Bounds on He₃⁴⁺ (line, R = 2 bohr) carried over from other molecules

Two electrons move in the continuum around fixed nuclei: He(1), He(2) and He(3) lie on a line in that order, with spacing R, where R = 2. In atomic units Ĥ = h₁ + h₂ + 1/r₁₂, with h = −∇²/2 − 2/r_He(1) − 2/r_He(2) − 2/r_He(3). Energies omit the nuclear repulsion, 2·4/2 + 4/4 = 5. The point group is D∞h, of whose rotations about the z axis only multiples of 45° are used to sort the states. How well do certified results for other charges and sizes bound the energy E of its lowest singlet and triplet, with no new integral?

Bounds are rounded outwards (lower ones down, upper ones up), with L/κ and its weighted sum rounded down. Percentages come from the printed numbers.

Let another molecule have the certified lower bound L, and fit on some of these centres when enlarged κ times. Scaling gives κT − ΣZ/r + 1/r₁₂ ≥ L/κ with its charges Z, where T is the kinetic energy. Averaging over equivalent placings shares those charges out. From a library of solved molecules of comparable charge and size, a linear program picks some, with weights w that use no more repulsion than Ĥ has (Σw ≤ 1), and leave a share t = 1 − Σwκ ≥ 0 of T. If charges totalling z are still missing, they and tT are bounded like a hydrogenic atom, which costs z²/t for singlets and 5z²/(8t) for triplets. Then E is at least Σ wL/κ less that cost. Each row names a molecule, its charges and the centres that it is put on, and κ is the first two centres' distance here over that in the molecule (rounded up if irrational).

singlets of diatomics | L | κ | Z at He(1) | Z at He(2) | L/κ | w
Li₂⁴⁺ (3, 3) on He(1), He(2) | −11.539 | 2/2 = 1 | 1.5 | 3 | −11.539 | 7/15
Li₂⁴⁺ (3, 3) on He(1), He(2) | −10.670 | 2/3 = 2/3 | 1.5 | 3 | −16.005 | 0.2
Be₂⁶⁺ (4, 4) on He(1), He(3) | −18.805 | 4/2.5 = 1.6 | 4 | 0 | −11.754 | 0.25
weighted sum |  | 1 | 2 | 2 | −11.5244 | 11/12

No charge is missing, so E ≥ −11.5244.

singlets of up to three centres | L | κ | Z at He(1) | Z at He(2) | L/κ | w
Li₃⁷⁺ (3, 3, 3) on He(1), He(2), He(3) | −22.936 | 2/0.8 = 2.5 | 3 | 3 | −9.175 | 2/21
Li₃⁷⁺ (3, 3, 3) on He(1), He(2), He(3) | −15.872 | 2/1.5 = 4/3 | 3 | 3 | −11.904 | 4/7
weighted sum |  | 1 | 2 | 2 | −7.6761 | 2/3

No charge is missing, so E ≥ −7.6761. From above, the library's best singlet trial function for this shape, that of Li₃⁷⁺ (3, 3, 3) on He(1), He(2), He(3), with κ = 4/3, has T ≤ 7.395, 1/r₁₂ ≤ 0.979 and Σ1/r ≥ 2.018 at He(1)/He(3) and 4.043 at He(2), so E ≤ 7.395/(4/3)² + (0.979 − 4·2.018 − 2·4.043)/(4/3) ≤ −7.224.

triplets of diatomics | L | κ | Z at He(1) | Z at He(2) | L/κ | w
BeLi⁵⁺ (4, 3) on He(2), He(1) | −15.518 | 2/2 = 1 | 1.5 | 4 | −15.518 | 0.5
Be₂⁶⁺ (4, 4) on He(1), He(3) | −18.805 | 4/2.5 = 1.6 | 4 | 0 | −11.754 | 0.3125
weighted sum |  | 1 | 2 | 2 | −11.4322 | 0.8125

No charge is missing, so E ≥ −11.4322.

triplets of up to three centres | L | κ | Z at He(1) | Z at He(2) | L/κ | w
Li₃⁷⁺ (3, 3, 3) on He(1), He(2), He(3) | −21.216 | 2/0.8 = 2.5 | 3 | 3 | −8.487 | 2/21
Li₃⁷⁺ (3, 3, 3) on He(1), He(2), He(3) | −15.531 | 2/1.5 = 4/3 | 3 | 3 | −11.649 | 4/7
weighted sum |  | 1 | 2 | 2 | −7.4649 | 2/3

No charge is missing, so E ≥ −7.4649. From above, the library's best triplet trial function for this shape, that of Li₃⁷⁺ (3, 3, 3) on He(1), He(2), He(3), with κ = 4/3, has T ≤ 8.456, 1/r₁₂ ≤ 0.603 and Σ1/r ≥ 2.487 at He(1)/He(3) and 3.222 at He(2), so E ≤ 8.456/(4/3)² + (0.603 − 4·2.487 − 2·3.222)/(4/3) ≤ −7.085.

Solving this system directly shows the losses. In brackets is each bound's distance from the direct upper bound, relative to the ionization energy (the ion's ground energy, from a separate trial function, less this level's upper bound: −4.062 + 7.304 = 3.242 for ¹Σg⁺, −4.062 + 7.152 = 3.090 for ³Σu⁺):

spin | direct enclosure | direct, without electron repulsion | carried lower bounds | carried upper bound
singlet | [−7.3046307, −7.3045932] | −8.126 (25%) | −11.5244 (130%), −7.6761 (11%) | −7.224 (2.5%)
triplet | [−7.1528079, −7.1527869] | −7.599 (14%) | −11.4322 (138%), −7.4649 (10%) | −7.085 (2.2%)